A moment bootstrap for the spinless t–V model on the triangular lattice at n = 2/5

Spinless fermions move on an infinite two-dimensional lattice. The bond vectors, in the lattice basis, are (1,0), (0,1), (1,1). Each site has six bonds.

  H = Σ_bonds [−t T_ij + V n_i n_j],

with T_ij = c†_i c_j + h.c. and n_i = c†_i c_i. Here t = 1 and V = 4. There are n = 2/5 fermions per site, and e is the ground-state energy per site. Which families of operators raise the lower bound on e most?

Bounds on e are rounded outwards (lower ones down, upper ones up), and a tiny safety margin can shift even round values. Gaps and percentages come from the rounded bounds.

For any operators O_a, the matrix ⟨O_a† O_b⟩ is positive semidefinite. The expectation values (moments) of a ground state averaged over the symmetries of H obey this. So the least energy of all symmetric moments that do, and that have the given density, is a lower bound, which a sum of squares certifies. Sites are named by position, so 10 is the site at (1,0). The equation of motion
  [c(11), H] = −[c(00) + c(01) + c(10) + c(12) + c(21) + c(22)] + 4 [n(00) + n(01) + n(10) + n(12) + n(21) + n(22)] c(11)
suggests which O to try.

Positive density matrices on single bonds, kept throughout, give e ≥ −2.4001. At that optimum the amplitudes g = ⟨c†_i c_j⟩ around a site have Σg² = 6 × 0.400² ≈ 0.960, above Pauli's limit ⟨n⟩(1 − ⟨n⟩) = 0.400 × 0.600 ≈ 0.240. Operators are taken from windows: those of radius 0 to 3, counted in bonds, around the sites 00 01 hold 2, 10, 24 and 44 sites. Taking as O every c_i and c†_i in the largest window gives −1.0622. With windows of radius 0, 1, 2 and 3 this bound is −2.4001, −1.1359, −1.0827 and −1.0622.

Upper bounds come from trial states. Uncorrelated sites, filled at random, have energy 1.92. A Hartree–Fock state in a tripled cell (densities that differ by up to 0.67 on equivalent sites) gives e ≤ 0.4269. Separate strips holding 13/15 of the bonds, in matrix-product states of bond dimension 20, give e ≤ 0.4747. A gap is the distance from a lower bound to 0.4269, relative to the energy 1.92 − 0.4269 = 1.4931 gained over the uncorrelated sites.

Each round now tries every remaining family and keeps the best. One-site operators fill the window of radius 3, and the others that of radius 2, which has 55 bonds. Here a pair i, j is a bond; l is two bonds from i; ñ_i = n_i − ½. Adjoints are included. The 7-site ρ is the density matrix of the sites 00 01 10 11 12 21 22. A ground state also has ⟨[H, O]⟩ = 0, which is tried for number-conserving O of low degree whose equation needs no new moments. Trials above a size limit were skipped. Each entry is the rise of the rounded lower bound, in percent of the distance 1.4891 from −1.0622 to the upper bound, and 0 stands for anything under 0.05.
family | new moments at first | round 1 | round 2 | round 3
{n_i, c†_i c_j} | 127 | 68.4 | 1.6 | 0.2
c_i c_j | 41 | 28.7 | 0 | 0
ñ_i c_j | 192 | 75.1 | 4.1 | kept
c†_i c_l | 185 | 0 | 0 | 0
ñ_i c_l | 433 | 8.5 | 2.5 | not tried
7-site ρ | 190 | 75.3 | kept | kept
⟨[H, O]⟩ = 0 | 0 | no equations | no equations | no equations
Most of what ñ_i c_j offered in round 1 is also supplied by 7-site ρ. Most of what {n_i, c†_i c_j} offered in round 1 is also supplied by 7-site ρ.

In the ladder each row adds to those above it. The last columns are some uncertified means at one optimum. Sums and limits use their unrounded values.
added | moments | largest matrix | seconds for this solve alone | lower bound | gap | T_ij | n_i n_j | Σg² | Pauli's limit
bonds only | 3 | 2 | <0.1 | −2.4001 | 189% | 0.800 | 0.000 | 0.960 | 0.240
c_i | 21 | 44 | <0.1 | −1.0622 | 99.7% | 0.354 | 0.000 | 0.188 | 0.240
7-site ρ | 211 | 44 | 0.5 | 0.0592 | 25% | 0.330 | 0.087 | 0.163 | 0.240
ñ_i c_j | 379 | 154 | 3 | 0.1209 | 20% | 0.293 | 0.083 | 0.129 | 0.240
{n_i, c†_i c_j} | 491 | 155 | 3 | 0.1243 | 20% | 0.288 | 0.082 | 0.124 | 0.240
all the others at once | 1588 | 313 | 44 | 0.1610 | 18% | 0.275 | 0.082 | 0.113 | 0.240

From the bound 0.1243 after round 3, leaving out ñ_i c_j costs 0.0412; c_i costs 0.0412; 7-site ρ costs 0.0368; {n_i, c†_i c_j} costs 0.0034.

The gap 0.2659 of the best bound splits among the terms of H by the difference of their uncertified means:
term | coefficient per site | mean in the bound | in the best trial state | part of the gap
T_ij | −3 | 0.27484 | 0.23934 | 0.107
n_i n_j | 12 | 0.08214 | 0.09540 | 0.159

Result: 0.1610 ≤ e ≤ 0.4269, a gap of 18%.